Electrons at fillings 1/7, 2/7 and 1/2 of the lowest Landau level, near a weaker dielectric

Spin-polarized electrons on the infinite plane are confined to the lowest Landau level, with ν particles per flux quantum. Lengths are in magnetic lengths ℓ, and energies in e²/ℓ. A half-space with 0.25 times the host's permittivity begins at distance 0.3, which gives each unit charge an image 0.6. The pair potential is v(r) = 1/r + 0.6/√(r² + 0.36), with transform v̂(k) = 2π(1 + 0.6 exp(−0.6k))/k. We bound ε, the least interaction energy per particle less the uniform mean field, in this projected model.

Bounds are rounded outwards: lower ones and their terms down, and upper ones (the trial states' energies) up. Gaps and percentages come from the printed numbers.

The guiding centres Rⱼ have a structure factor s = ⟨|Σⱼ exp(ik·Rⱼ)|²⟩/N ≥ 0, averaged over angles and without the mean density's peak. Write x = k² and [f] = ∫s f exp(−x/2) dx. A particle has on average aₘ = 2ν − 2(−1)ᵐ + [Lₘ] ≥ 0 partners of relative angular momentum m, with Laguerre's Lₘ(x). The statistics make aₘ = 0 for even m. With U = v̂/(4π), ε = ε₀ + [U]/2, where ε₀ = −½∫U exp(−x/2) dx = −0.87357, rounded down. Since s ≥ 0, any W ≤ U has [W] ≤ [U]. A certificate is a W whose moment the constraints bound from below. Interval arithmetic proves each inequality for all x > 0.

Those are the pair constraints. For three-fermion operators O, ⟨O†O + OO†⟩ ≥ 0 gives matrix conditions on the same unknowns. T2 is for a pair with odd m and a hole with angular momentum j about it, up to some m + j. Its diagonal is aₘ/4 + [ψ] ≥ 1, where ψ = 2(i!/(i + l)!) xˡ Lᵢ⁽ˡ⁾(x)² exp(−x/2), i = min(m, j) and l = |m − j|. T1 is for three particles, up to some total angular momentum, and starts with 3a₁ + a₃ ≥ 16 − 16/(3ν).

ν = 1/7. Use T2 for m = 3 and j = 4, with ψ = (1/2)x(4 − 6x + 2x² − (1/6)x³)² exp(−x/2).
W = 0.68L₀ + 0.185L₁ + 0.061L₂ + 0.01875L₃ + 0.007ψ = 0.94475 − 0.36325x + 0.11725x²/2 − 0.01875x³/6 + 0.007ψ ≤ U

x | 0.5 | 1 | 1.5 | 2 | 4 | 7 | 10.6 | 15
U | 0.9847 | 0.6646 | 0.5257 | 0.4444 | 0.2952 | 0.2122 | 0.1666 | 0.1367
W | 0.7804 | 0.6371 | 0.5240 | 0.4323 | 0.2331 | 0.2087 | 0.1659 | −0.7161

So [W] = 1.0815 − 1.8895ν + 0.185a₁ + 0.017a₃ + 0.007(a₃/4 + [ψ] − 1), and ε ≥ −0.87357 + 0.40578 = −0.46779.

ν = 2/7.
W = 0.6348L₀ + 0.1432L₁ + 0.0446L₂ + 0.0136L₃ + 0.0033L₄ + 0.0005L₅ = 0.84 − 0.2889x + 0.1102x²/2 − 0.0318x³/6 + 0.0058x⁴/24 − 0.0005x⁵/120 ≤ U

x | 0.5 | 1 | 2.2 | 4 | 7.8 | 10 | 15 | 20.1
U | 0.9847 | 0.6646 | 0.4202 | 0.2952 | 0.1991 | 0.1723 | 0.1367 | 0.1161
W | 0.7087 | 0.6011 | 0.4201 | 0.2844 | 0.1980 | 0.1610 | 0.0868 | 0.0307

So [W] = 1.0508 − 1.68ν + 0.1432a₁ + 0.0136a₃ + 0.0005a₅, and ε ≥ −0.87357 + 0.28540 = −0.58817.

ν = 1/2. Use T2 for m = 1 and j = 4, with ψ = (1/12)x³(4 − x)² exp(−x/2). The optimum with pair constraints alone violates it, with a₁/4 + [ψ] = 0.568.
W = 0.548L₀ + 0.122L₁ + 0.019L₂ + 0.038L₃ + 0.032ψ = 0.727 − 0.274x + 0.133x²/2 − 0.038x³/6 + 0.032ψ ≤ U

x | 0.5 | 1 | 2 | 2.9 | 4 | 5.4 | 7 | 10
U | 0.9847 | 0.6646 | 0.4444 | 0.3570 | 0.2952 | 0.2472 | 0.2122 | 0.1723
W | 0.6090 | 0.5277 | 0.4257 | 0.3557 | 0.2897 | 0.2446 | 0.1438 | −1.049

So [W] ≥ 0.3216 + 0.032(a₁/4 + [ψ] − 1) + 0.038(3a₁ + a₃ − 16/3), and ε ≥ −0.8736 + 0.1608 = −0.7128.

Upper bounds come from Hartree–Fock states. Uniform occupation gives νε₀, and each density wave adds its direct energy less its exchange.

State | ν = 1/7 | ν = 2/7 | ν = 1/2
uniform occupation | −0.1247 | −0.2495 | −0.436
stripes | −0.3656 (period 5.8) | −0.4955 (period 4.5) | −0.623 (period 4.1)
triangular Wigner crystal | −0.4231 | −0.5449 | −0.639
triangular crystal of 2-particle bubbles | −0.2710 | −0.4716 | −0.628

Optimized lower bounds follow, first from the pair constraints up to a given m, and last with one group of them left out.

Constraints | ν = 1/7 | ν = 2/7 | ν = 1/2 | Time
s ≥ 0 alone | −0.8736 | −0.8736 | −0.874 | –
m ≤ 1 | −0.5257 | −0.6133 | −0.726 | 0.05 s
m ≤ 3 | −0.4671 | −0.5896 | −0.726 | 0.06 s
m ≤ 5 | −0.4473 | −0.5881 | −0.726 | 0.06 s
m ≤ 7 | −0.4400 | −0.5874 | −0.721 | 0.08 s
m ≤ 11 | −0.4371 | −0.5870 | −0.720 | 0.1 s
m ≤ 15 | −0.4371 | −0.5867 | −0.720 | 0.1 s
m ≤ 19 | −0.4370 | −0.5866 | −0.720 | 0.2 s
pairs and T1 to 15 | −0.4370 | −0.5866 | −0.697 | 0.2 s
pairs and T2 to 4 | −0.4370 | −0.5866 | −0.718 | 0.1 s
pairs and T2 to 10 | −0.4369 | −0.5803 | −0.691 | 0.3 s
pairs and T1 to 15 and T2 to 16 | −0.4367 | −0.5767 | −0.689 | 1.1 s
m ≤ 19 without the statistics' zeros | −0.4370 | −0.5876 | −0.726 | –
m ≤ 19 without aₘ ≥ 0 | −0.6106 | −0.6544 | −0.721 | –

With gaps relative to the best trial state's gain over uniform occupation:
At ν = 1/7, −0.4367 ≤ ε ≤ −0.4231 (4.6%); T1 and T2 close 2.2% of the gap that pairs leave.
At ν = 2/7, −0.5767 ≤ ε ≤ −0.5449 (11%); T1 and T2 close 24% of the gap that pairs leave.
At ν = 1/2, −0.689 ≤ ε ≤ −0.639 (25%); T1 and T2 close 38% of the gap that pairs leave.

The first amplitudes at the relaxations' optima are uncertified, and 0 means under 0.0005.

m | 1 | 3 | 5 | 7
pseudopotential Vₘ | 0.693 | 0.440 | 0.348 | 0.296
ν = 1/7: aₘ with pair constraints | 0 | 0 | 0 | 0
with T1 and T2 | 0 | 0 | 0 | 0
in the best trial state | 0 | 0.01 | 0.10 | 0.39
ν = 2/7: aₘ with pair constraints | 0 | 0 | 2.73 | 3.58
with T1 and T2 | 0 | 0.57 | 2.46 | 1.20
in the best trial state | 0.13 | 0.90 | 1.81 | 1.74
ν = 1/2: aₘ with pair constraints | 0.17 | 4.63 | 1.59 | 0
with T1 and T2 | 0.71 | 3.20 | 2.04 | 1.28
in the best trial state | 1.18 | 2.57 | 1.99 | 1.50